The one-dimensional exponential model of H₄⁺

Three electrons on a continuous line repel by w(r) = exp(−r/3), in atomic units. Fixed nuclei of charges 1, 1, 1 and 1 at x = −4, −1, 1 and 4 attract each with v(x) = −exp(−|x + 4|/3) − exp(−|x + 1|/3) − exp(−|x − 1|/3) − exp(−|x − 4|/3). E is the lowest doublet, and E′ the second doublet. Nuclear repulsion is not included.

Bounds, including those on v, orbital energies and Onsager's cost, are rounded outwards (lower ones down, upper ones up). Gaps and the percentage recovered come from the printed numbers.

Cutting the line at ±12 with Neumann conditions can only lower E, and v ≥ −0.113 outside. With one, two or three electrons out there, their repulsion dropped and the rest bounded as below, the energy is at least −3.133 − 0.113 = −3.246, −1.852 − 2 × 0.113 = −2.078 or −3 × 0.113 = −0.339. So a lower bound for |x| < 12 holds on the whole line, up to −3.246.

At the nuclei, v(1) = −exp(−5/3) − exp(−2/3) − 1 − exp(−1) = −2.070 and v(4) = −exp(−8/3) − exp(−5/3) − exp(−1) − 1 = −1.626. Inside the cuts, orbitals 1 to 6 have energies of at least −1.852, −1.552, −1.329, −1.123, −0.830, −0.606. Dropping w gives E ≥ −2 × 1.852 − 1.552 = −5.256.

Onsager: w is positive definite, so the three electrons with countercharges 0.6, 0.8, 0.8 and 0.6 at −4, −1, 1 and 4 have energy ≥ 0, self-terms included. In place of their repulsion, v becomes −0.4 exp(−|x + 4|/3) − 0.2 exp(−|x + 1|/3) − 0.2 exp(−|x − 1|/3) − 0.4 exp(−|x − 4|/3), at a cost of ½(3 + 0.6² + 0.8² + 0.8² + 0.6²)w(0) + 0.64w(2) + 0.96w(3) + 0.96w(5) + 0.36w(8) ≤ 3.389. The new levels inside the cuts give E ≥ −2 × 0.467 − 0.380 − 3.389 = −4.703, recovering 43% of w's effect (about 1.29).

A preliminary trial state gives E ≤ −3.96. Bazley's inequality w ≥ P[P(w + c)⁻¹P]⁻¹P − c holds for any projection P and shift c > 0. If P keeps the orbital products with energy under the cutoff −3.96 + 3c, all others stay at or above −3.96, and a finite matrix gives the bound. Projected singly, the pairs in the orbitals (1,1,2), even or odd under exchange, would trade means for harmonic means:
pair | number | ⟨w⟩ | 1/⟨1/(w + 0.1)⟩ − 0.1
(1,1) even | 1 | 0.656 | 0.588
(1,2) odd | 1.5 | 0.508 − 0.111 ≈ 0.397 | 0.344
(1,2) even | 0.5 | 0.508 + 0.111 ≈ 0.619 | 0.538
First order is about −5.256 + 0.656 + 1.5 × 0.397 + 0.5 × 0.619 ≈ −3.695. The cutoff −3.66 keeps 44 doublets and gives −3.970. The best trial state's main configurations in the first eight orbitals have these uncertified weights.
orbitals | energy | in that matrix's lowest state | in the best trial state
(1,1,2) | −2 × 1.852 − 1.552 = −5.256 | 0.4892 | 0.4836
(1,2,3) | −1.852 − 1.552 − 1.329 = −4.733 | 0.2736 | 0.2766
(1,1,4) | −2 × 1.852 − 1.123 = −4.827 | 0.1656 | 0.1657
(1,3,4) | −1.852 − 1.329 − 1.123 = −4.304 | 0.0498 | 0.0511
(1,2,5) | −1.852 − 1.552 − 0.830 = −4.234 | 0.0078 | 0.0077
(1,1,6) | −2 × 1.852 − 0.606 = −4.310 | 0.0038 | 0.0038
(2,2,4) | −2 × 1.552 − 1.123 = −4.227 | 0.0025 | 0.0026
all others | – | 0.0077 | 0.0089

Rayleigh–Ritz with walls at ±12 gives upper bounds, and gaps are relative to w's effect, 1.29.
c | cutoff | Neumann states | lower | upper | gap | time
0.1 | −3.66 | 44 | −3.9697 | −3.9676 | 0.16% | 40 ms
0.3 | −3.06 | 106 | −3.9691 | −3.9679 | 0.093% | 40 ms
0.7 | −1.86 | 378 | −3.96857 | −3.96813 | 0.034% | 0.096 s
1.5 | 0.54 | 1593 | −3.96835 | −3.96821 | 0.011% | 1.6 s
So −3.96835 ≤ E ≤ −3.96821. The trial state has ⟨Σw⟩ ≈ 0.995 and largest natural occupations 1.834, 0.996, 0.157, 0.011, with 0.66, 0.84, 0.84 and 0.66 electrons nearest to x = −4, −1, 1 and 4.

The same method encloses the other state.
state | bound without w (inside the cuts) | main orbitals and weight | lower | upper | minus E
second doublet | −5.033 | (1,2,2), 30% | −3.89223 | −3.89204 | [0.07598, 0.07631]

Moving the four nuclei gives:
spacings | nuclear repulsion | that plus E | E′ − E
2, 1, 2 | w(1) + 2w(2) + 2w(3) + w(5) = 2.6680 | [−2.22038, −2.21976] | [0.20539, 0.20656]
2.5, 1.5, 2.5 | w(1.5) + 2w(2.5) + 2w(4) + w(6.5) = 2.1175 | [−2.27379, −2.27337] | [0.12815, 0.12891]
3, 2, 3 | w(2) + 2w(3) + 2w(5) + w(8) = 1.696411 | [−2.27194, −2.27179] | [0.07598, 0.07631]
3.5, 2.5, 3.5 | w(2.5) + 2w(3.5) + 2w(6) + w(9.5) = 1.3702 | [−2.24818, −2.24791] | [0.04203, 0.04248]
4.5, 3.5, 4.5 | w(3.5) + 2w(4.5) + 2w(8) + w(12.5) = 0.9121 | [−2.18489, −2.18479] | [0.01007, 0.01025]
So along this path the total has a local minimum between (2, 1, 2) and (3, 2, 3).